Whole electrons as constraints: SnF as its bond stretches, (5e, 5o)

The bond length is set to r = 1.96, 3.9, 4.9 and 6.3 Å. At each point H is the Coulomb Hamiltonian of 5 electrons in the 5 active orbitals of a ²B₂ CASSCF/def2-SVP (core potential on Sn) solution, with 13 inner orbitals (6 a₁, 1 a₂, 3 b₁, 3 b₂) kept full. This finite model is defined by its integrals in double precision, and its lower bounds say nothing about the continuum.

The active orbitals are rotated to diagonalize their Löwdin population on one side of the bond, A (Sn), assigned to A if that exceeds ½, and made natural within each side. At 6.3 Å, A has orbitals 1, 2, 3 and 4 of these (C2v labels):
1 (a₁): Sn 5sσ
2 (b₂): Sn 5pπ
3 (a₁): Sn 5pσ
4 (b₁): Sn 5pπ
5 (a₁): F 2pσ

E(r) is H's lowest doublet eigenvalue, in millihartree (mEh) from −312.751 hartree, and the stretching energy is E(6.3 Å) − E(1.96 Å). Do the density-matrix lower bounds share out fractions of an electron, and what does it buy to forbid that?

Energy bounds are rounded outwards (lower ones down, upper ones up). The gaps and percentages that follow come from the printed numbers, and are rounded up where marked ≤.

⟨H⟩ is linear in the one- and two-electron density matrices (the moments), so its minimum under conditions that every state obeys is a lower bound, here certified in interval arithmetic. The minimizing moments are called the optimum. With annihilators a, occupations n = a†a and their total N, ⟨B†B⟩ ≥ 0 for any linear combination B of monomials aa (D), a†a† (Q) or a†a (G). For aaa (T1) or a†aa (T2), the three-electron terms cancel in ⟨B†B + BB†⟩ ≥ 0. With S_z = S = 1/2, the sum rules are ⟨X(N↑ − 3)⟩ = ⟨X(N↓ − 2)⟩ = ⟨XS₊⟩ = 0 for X = 1 or a†a.

A count K, meaning a sum of occupations with integer coefficients, has integer eigenvalues, so ⟨(K − j)(K − j − 1)⟩ ≥ 0 for every whole j. This cut is linear in the moments. It says that if ⟨K⟩ has the fractional part f, then K's variance is at least f(1 − f), where G only asks for 0.

Full CI gives a numerically exact trial state Ψ, and a stretching energy of 126.659 mEh. Each lower bound below is followed by its gap to the trial energy, as a share of that. N_A counts the active electrons on A, and is listed by its mean and variance (rounded and uncertified).
r | E ≤ | N_A in Ψ | E ≥ by DQG | its N_A | E ≥ by DQG+T1+T2 | its N_A
1.96 Å | −0.249 | 3.541, 0.325 | −0.480 (0.18%) | 3.542, 0.325 | −0.250 (≤ 0.00079%) | 3.541, 0.325
3.9 Å | 124.161 | 3.984, 0.018 | 122.235 (1.5%) | 3.984, 0.018 | 124.160 (≤ 0.00079%) | 3.984, 0.018
4.9 Å | 126.154 | 3.999, 0.001 | 124.293 (1.5%) | 3.999, 0.001 | 126.153 (≤ 0.00079%) | 3.999, 0.001
6.3 Å | 126.410 | 4.000, 0.000 | 124.553 (1.5%) | 4.000, 0.000 | 126.409 (≤ 0.00079%) | 4.000, 0.000
At 6.3 Å neither optimum clearly breaks the cut for N_A, but other counts can still be too sharp.

At 6.3 Å, Ψ has the leading weights |21101⟩ 0.984, |01121⟩ 0.016 (digits are occupations), and the mean occupations 1.97, 1.00, 1.00, 0.03, 1.00. The DQG optimum has 1.96, 1.00, 1.00, 0.04, 1.00. A search over coefficients 0 and ±1 now adds, at first one at a time, cuts that are violated by over 0.001 (n with no arrow counts both spins). Each line describes the optimum under the cuts above it, only the first few are shown, and a sum marked ≈ was taken before rounding. From DQG, each line's cut is the best of up to six tried.

From DQG, where E ≥ 124.553:
K = n₁↓ + n₂↑ + n₃↑ + n₄↑ − n₁↑ − n₄↓ has the mean 1.680 and the variance 0.180, below 0.680×0.320 = 0.218 (in Ψ, 1.667 and 0.222). Imposing ⟨(K − 1)(K − 2)⟩ ≥ 0 gives E ≥ 125.143, with 32% of the gap closed.
K = n₁↓ + n₂ + n₄ − n₃ − n₅ has the mean 0.0204 and the variance 0.0176, below 0.0204×0.9796 = 0.0200 (in Ψ, 0.0164 and 0.0161). Imposing ⟨K(K − 1)⟩ ≥ 0 gains next to nothing.

At 3.9 Å, the orbitals are 1 [Sn 5sσ, a₁], 2 [Sn 5pπ, b₂], 3 [Sn 5pσ, a₁], 4 [Sn 5pπ, b₁] and 5 [F 2pσ, a₁], with the first 4 on A. Ψ has the leading weights |21101⟩ 0.965, |21002⟩ 0.017, |01121⟩ 0.016, |21200⟩ 0.0012, and the mean occupations 1.97, 1.00, 0.98, 0.03, 1.02. The DQG optimum has 1.96, 1.00, 0.98, 0.04, 1.02.

From DQG, where E ≥ 122.235:
K = n₁↓ + n₅↓ − n₁↑ has the mean 0.681 and the variance 0.198, below 0.681×0.319 = 0.217 (in Ψ, 0.669 and 0.222). Imposing ⟨K(K − 1)⟩ ≥ 0 gives E ≥ 122.740, with 26% of the gap closed.
K = n₁ + n₃ + n₄↓ + n₅ − n₂ has the mean 2.9791 and the variance 0.0158, below 0.9791×0.0209 = 0.0205 (in Ψ, 2.9835 and 0.0162). Imposing ⟨(K − 2)(K − 3)⟩ ≥ 0 gains next to nothing.

The lower bounds after up to 24 such cuts each (at most 12 a round), with the share of each gap that the cut for N_A alone closes, and that all of them close (– if the search found none violated by over 0.001 at the start, or there was no gap):
r | DQG and cuts | N_A alone | all cuts | DQG+T1+T2 and cuts | N_A alone | all cuts
1.96 Å | −0.480 (0.18%) | – | – | −0.250 (≤ 0.00079%) | – | –
3.9 Å | 122.741 (1.1%) | – | 26% | 124.160 (≤ 0.00079%) | – | –
4.9 Å | 124.888 (1.0%) | – | 32% | 126.153 (≤ 0.00079%) | – | –
6.3 Å | 125.144 (1.0%) | – | 32% | 126.409 (≤ 0.00079%) | – | –

At 6.3 Å, DQG with cuts (3.2 s, the whole search included) is still looser than DQG+T1+T2 without (0.3 s). In this orbital space the stretching energy is at least 124.553 − (−0.249) = 124.802 mEh by DQG, and at least 126.409 − (−0.249) = 126.658 by DQG+T1+T2.